Bounds from concavity in the attractive Hubbard model on the diamond chain at n = 1

Spin-½ electrons move on an infinite one-dimensional lattice with sites A, B and C in each cell. Each cell's bonds, with the far end's cell offset in brackets, are A–B, A–C, B–A(1), C–A(1). Coordination numbers are 4 for A, and 2 for B and C.

  H = −Σ_bonds t T_ij + Σ_sites (U/2) q_i²,

with T_ij = Σ_σ (c†_iσ c_jσ + h.c.) and q_i = n_i − 1. Here t = 1 and U = −8. There is n = 1 electron per site, and e is the ground-state energy per site. What do energy bounds at other values of U prove about w = ⟨∂H/∂U⟩ per site, in any ground state at U = −8?

Bounds on e and w are rounded outwards (lower ones down, upper ones up). Gaps come from the printed numbers.

Here w = (1/6)⟨q_i² on A⟩ + (1/3)⟨q_i² on B and C⟩, averaged over equivalent terms. The ground state at U = −8 is a trial state at any other U, so e(U) ≤ e(−8) + (U + 8)w. A lower bound at a larger U therefore limits w from below, and one at a smaller U from above.

Lower bounds come from Anderson's argument. In a symmetry-averaged state equivalent terms have equal means, so one cell of H has the same mean as any cluster operator h with the same total coefficient for each type of term. That mean is at least the lowest level of h over all particle numbers. The equivalent sites are B ~ C. The coefficients are optimized on the sites A0 B0 C0 A1, and then on A0 B0 C0 A1 B1 C1 A2 B2, there with T_ij and S_i·S_j allowed on further pairs (S_i the spin at i), in 44 s a point. Sites are named by position, so B1 is site B of cell 1. Upper bounds are from matrix-product states of bond dimension up to 56. The gap between the two is given relative to the energy that the upper bound gains over uncorrelated sites, filled at random so as to minimize just the on-site terms.

At U = −8, with sites numbered from 1 as listed, the coefficients on four sites round to
  h = −4(T_12 + T_13 + T_24 + T_34)/4 − 4(q_1² + q_4²)/2 − 8(q_2² + q_3²)/2.
With 0, 1, 2, … electrons the lowest levels are about −12.00, −11.24, −13.31, −12.00, −13.635, −12.00, −13.31, −11.24, −12.00. The proved minimum gives e ≥ −13.6347/3 = −4.5449.

At U = −16, the coefficients on four sites round to
  h = −4(T_12 + T_13 + T_24 + T_34)/4 − 8(q_1² + q_4²)/2 − 16(q_2² + q_3²)/2.
The levels are about −24.00, −20.83, −24.67, −21.28, −24.939, −21.28, −24.67, −20.83, −24.00. The proved minimum gives e ≥ −24.9391/3 ≥ −8.3131.

The table's other lower bounds, including all those on 8 sites, come from separate certificates that are not shown. Unless stated otherwise, what follows uses the better lower bound in each row.
U | lower bound, 4 sites | lower bound, 8 sites | upper bound | uncorrelated sites | gap
−32 | −16.1639 | −16.1041 | – | – | –
−24 | −12.2158 | −12.1385 | – | – | –
−16 | −8.3131 | −8.2061 | −8.1988 | −8.0000 | 3.7%
−12 | −6.4003 | −6.2713 | – | – | –
−8 | −4.5449 | −4.3911 | −4.3716 | −4.0000 | 5.2%
−6 | −3.6556 | −3.4945 | – | – | –
−4 | −2.8082 | −2.6539 | −2.6150 | −2.0000 | 6.3%
−2 | −2.0231 | −1.9005 | – | – | –
0 | −1.3334 | −1.2571 | – | – | –

The chords from U = −8 are:
  to −32: w ≤ (−4.3716 + 16.1041)/24 ≤ 0.489
  to −24: w ≤ (−4.3716 + 12.1385)/16 ≤ 0.486
  to −16: w ≤ (−4.3716 + 8.2061)/8 ≤ 0.480
  to −12: w ≤ (−4.3716 + 6.2713)/4 ≤ 0.475
  to −6: w ≥ (−3.4945 + 4.3716)/2 ≥ 0.438
  to −4: w ≥ (−2.6539 + 4.3716)/4 ≥ 0.429
  to −2: w ≥ (−1.9005 + 4.3716)/6 ≥ 0.411
  to 0: w ≥ (−1.2571 + 4.3716)/8 ≥ 0.389
So 0.438 ≤ w ≤ 0.475, from U = −6 and −12. The trial state has 0.461 (uncertified). With four sites the range is 0.391 to 0.491.

At U = −16 the best chords go to −12 and −24: w ≥ (−6.2713 + 8.1988)/4 ≥ 0.481 and w ≤ (−8.1988 + 12.1385)/8 ≤ 0.493, against 0.488 in the trial state.
At U = −4 the best chords go to −2 and −6: w ≥ (−1.9005 + 2.6150)/2 ≥ 0.357 and w ≤ (−2.6150 + 3.4945)/2 ≤ 0.440, against 0.408 in the trial state.
Thus w falls by at least 0.041 from U = −16 to −4. Concavity also fills in the table: e(−7) is at least the average of −4.3911 and −3.4945, so at least −3.9428, and at most −4.3716 + 1 × (0.475) ≤ −3.8966.